Casimir bounds for spins 1 on an elongated pentagonal pyramid

All 11 sites have spin s = 1. H = Σ J Sᵢ·Sⱼ over 20 bonds:
J = 1 on the path 1–2–…–5, the path 6–7–…–10, 1–5, 1–6, 1–11, 2–7, 2–11, 3–8, 3–11, 4–9, 4–11, 5–10, 5–11, 6–10
Bound E₀, the lowest of its 177,147 energies, by splitting H into solvable pieces.

Bounds are rounded outwards (lower ones down, upper ones up). Gaps, the slack and its shares come from the printed numbers.

If H is a sum of pieces, E₀ is at least the sum of their lowest eigenvalues. S(A) sums the spins on the sites A, so S(A)² = Σ s(s+1) + 2Σ Sᵢ·Sⱼ. Two such spins of sizes a and b, coupled to c (written a ⊗ b → c), have S(A)·S(B) = [c(c+1) − a(a+1) − b(b+1)]/2. Images are under the 10 symmetries generated by (2 5)(3 4)(7 10)(8 9) and (1 2 3 4 5)(6 7 8 9 10).

Minimizing each bond, E₀ ≥ −20×1×(1 + 1) = −40. That would need S₁₁·S(1…5) = −5×2 = −10, below its minimum −6.

A star is a site with some of its neighbours. A linear program shares the couplings among stars:
  0.5 S₁₁·S(1…5) ≥ −0.5×1×(5 + 1) = −3
  0.5 S₁·S(2,5,6,11) ≥ −0.5×1×(4 + 1) = −2.5; likewise S₂·S(1,3,7,11), S₃·S(2,4,8,11), S₄·S(3,5,9,11) and S₅·S(1,4,10,11)
  0.5 S₆·S(1,7,10) ≥ −0.5×1×(3 + 1) = −2; likewise S₇·S(2,6,8), S₈·S(3,7,9), S₉·S(4,8,10) and S₁₀·S(5,6,9)
Pairs in several pieces get their full J: 2×0.5 = 1 on 1–2, 1–6, 1–11, 6–7 (and pairs equivalent by symmetry). So E₀ ≥ −3 − 5×2.5 − 5×2 = −25.5. No weights do better: ⟨Sᵢ·Sⱼ⟩ = −1.4 on 1–2, 1–5, 2–3, 3–4, 4–5; −1 on 1–6, 2–7, 3–8, 4–9, 5–10; −1.2 on 1–11, 2–11, 3–11, 4–11, 5–11; −1.5 on 6–7, 6–10, 7–8, 8–9, 9–10 obeys all such inequalities at this energy. But it makes S(1,2,11)² = 6 + 2×(−1.4 − 2×1.2) = −1.6, below its minimum 0.

Adding triangles:
  0.25 S₁·S(2,5,6) ≥ −0.25×1×(3 + 1) = −1; likewise S₂·S(1,3,7), S₃·S(2,4,8), S₄·S(3,5,9) and S₅·S(1,4,10)
  0.25 S₆·S(1,7,10) ≥ −0.25×1×(3 + 1) = −1; likewise S₇·S(2,6,8), S₈·S(3,7,9), S₉·S(4,8,10) and S₁₀·S(5,6,9)
  0.25 S(1,2,11)² ≥ 0; likewise S(1,5,11)², S(2,3,11)², S(3,4,11)² and S(4,5,11)²
  0.25 S₆·S(1,7) ≥ −0.25×1×(2 + 1) = −0.75 [10 images]
Pairs in several pieces get their full J: 0.5 + 2×0.25 = 1 on 1–2; 4×0.25 = 1 on 1–6, 6–7; 2×0.5 = 1 on 1–11 (and pairs equivalent by symmetry). Subtract the squares' s(s+1) terms, 3.75×2 = 7.5. So E₀ ≥ −5×1 − 5×1 − 10×0.75 − 7.5 = −25. Bicliques such as S(1,3)·S(2,11) gain nothing.

S(A)², S(B)² and S(A)·S(B) commute, so mixed pieces are solvable too, bonded or not:
  −0.03 S(6,7)·S(3,8,9,11) + 0.014 S(6,7)² + 0.008 S(3,8,9,11)² is least at 2 ⊗ 3 → 5: −0.03×6 + 0.014×6 + 0.008×12 = 0 [10 images]
  0.15 S₁₁·S(1…5) + 0.02 S(1…5)² is least at 1 ⊗ 3 → 2: 0.15×(−4) + 0.02×12 = −0.36
  −0.064 S₁·S(2,3,4,7) + 0.015 S(2,3,4,7)² is least at 1 ⊗ 2 → 3: −0.064×2 + 0.015×6 = −0.038 [10 images]
  0.484 S₁·S(2,5,6,11) + 0.079 S(2,5,6,11)² is least at 1 ⊗ 3 → 2: 0.484×(−4) + 0.079×12 = −0.988 [5 images]
  −0.034 S(1,11)·S(6,7,10) + 0.009 S(1,11)² + 0.014 S(6,7,10)² is least at 0 ⊗ 0 → 0: −0.034×0 + 0.009×0 + 0.014×0 = 0 [5 images]
  0.458 S₆·S(1,7,10) + 0.076 S(1,7,10)² is least at 1 ⊗ 3 → 2: 0.458×(−4) + 0.076×12 = −0.92 [5 images]
  −0.002 S₁·S₃ ≥ −0.002×1×1 = −0.002; likewise S₁·S₄, S₂·S₄, S₂·S₅ and S₃·S₅
  −0.228 S₁·S₇ ≥ −0.228×1×1 = −0.228; likewise S₁·S₁₀, S₂·S₆, S₂·S₈, S₃·S₇, S₃·S₉, S₄·S₈, S₄·S₁₀, S₅·S₆ and S₅·S₉
Pairs in several pieces get their full J: 2×0.484 + 0.04 + 4×0.03 − 2×0.064 = 1 on 1–2; 0.158 + 0.04 + 2×0.03 − 0.002 − 4×0.064 = 0 on 1–3; 0.484 + 0.458 + 2×0.03 + 2×0.016 − 0.034 = 1 on 1–6; 0.158 + 0.152 + 0.03 + 0.016 − 0.03 − 0.034 − 0.064 − 0.228 = 0 on 1–7; 0.03 − 0.03 = 0 on 1–8; 0.484 + 2×0.158 + 0.15 + 0.018 + 2×0.016 = 1 on 1–11; 2×0.458 + 4×0.028 + 2×0.016 − 2×0.03 = 1 on 6–7; 0.152 + 0.028 − 6×0.03 = 0 on 6–8; 0.158 + 4×0.016 − 4×0.03 − 3×0.034 = 0 on 6–11 (and pairs equivalent by symmetry). Subtract the squares' s(s+1) terms, 4.32×2 = 8.64. So E₀ ≥ −0.36 − 10×0.038 − 5×0.988 − 5×0.92 − 5×0.002 − 10×0.228 − 8.64 = −21.21.

Any state's mean energy bounds E₀ from above. A collinear state with 2, 4, 5, 6, 8 down frustrates 1–11, 3–11, 4–5, 9–10 and gives −16×1 + 4×1 = −12. In a coupled state Sᵢ acts as gᵢS(A) (projection theorem), with g = 1 at first. Joining A to B adds the energy K times the product S(A)·S(B), where K = Σ J gᵢgⱼ over the bonds between them:
  Align S(1,3) to 2: g = 1/2.
  Align S(2,6,8) to 3: g = 1/3.
  Align S(4,10) to 2: g = 1/2.
  Align S(5,9) to 2: g = 1/2.
  S(4,10) with S(5,9), 2 ⊗ 2 → 0: product (0 − 6 − 6)/2 = −6, K = 4×1×(1/2)×(1/2) = 1, energy −6.
  S(2,6,8) with S₇, 3 ⊗ 1 → 2: product (6 − 12 − 2)/2 = −4, K = 3×1×(1/3) = 1, energy −4; g scales by (12 − 4)/6 = 4/3 and −1/3.
  S(2,6,7,8) with S₁₁, 2 ⊗ 1 → 3: product (12 − 6 − 2)/2 = 2, K = 1×(4/9) = 4/9, energy 8/9; g scales by (6 + 2)/12 = 2/3 and 1/3.
  S(1,3) with S(2,6,7,8,11), 2 ⊗ 3 → 1: product (2 − 6 − 12)/2 = −8, K = 4×1×(8/27)×(1/2) + 2×1×(1/3)×(1/2) = 25/27, energy −200/27.
So E₀ ≤ −6 − 4 + 8/9 − 200/27 = −446/27, with S = 1 carried by S(1,2,3,6,7,8,11).

method | certified E₀ | relative gap to −18.478
20 bonds | ≥ −40.000 | 116%
+ 101 stars | ≥ −25.500 | 38%
+ 5 triangles | ≥ −25.000 | 35%
+ 10 bicliques | ≥ −25.000 | 35%
51 pieces as above | ≥ −21.210 | 15%
best mixed pieces found on pairs, ≤ 6 connected sites, stars or bicliques (<0.1 s) | ≥ −21.152 | 14%
SDP, ⟨O†O⟩ ≥ 0 for O linear in the spins (9 moments, <0.1 s) | ≥ −27.314 | 48%
SDP, O quadratic (189 moments, 0.2 s) | ≥ −19.376 | 4.9%
collinear | ≤ −12.000 | 35%
coupled | ≤ −16.518 | 11%
matrix-product state (51 multiplets kept, S = 0, 2 s) | ≤ −18.478 | 0

Uncertified ⟨Sᵢ·Sⱼ⟩, averaged over images, in the matrix-product state (coupled state in brackets): −0.878 (−0.774) on 1–2, −1.319 (−1.341) on 1–6, −0.424 (−0.356) on 1–11, −1.074 (−0.833) on 6–7. The last split's slack, −18.478 + 21.21 = 2.732, divides among its pieces by how far their means in that state (from unrounded correlations) exceed their minima:
piece | mean | minimum | share with images
−0.228 S₁·S₇ | −0.166 | −0.228 | 23%
−0.064 S₁·S(2,3,4,7) + 0.015 S(2,3,4,7)² | 0.020 | −0.038 | 21%
−0.03 S(6,7)·S(3,8,9,11) + 0.014 S(6,7)² + 0.008 S(3,8,9,11)² | 0.049 | 0 | 18%
0.484 S₁·S(2,5,6,11) + 0.079 S(2,5,6,11)² | −0.913 | −0.988 | 14%
−0.034 S(1,11)·S(6,7,10) + 0.009 S(1,11)² + 0.014 S(6,7,10)² | 0.053 | 0 | 10%
0.458 S₆·S(1,7,10) + 0.076 S(1,7,10)² | −0.868 | −0.92 | 10%
0.15 S₁₁·S(1…5) + 0.02 S(1…5)² | −0.23 | −0.36 | 5%
−0.002 S₁·S₃ | −0.001 | −0.002 | <0.5%
Rounding makes the shares total 101%.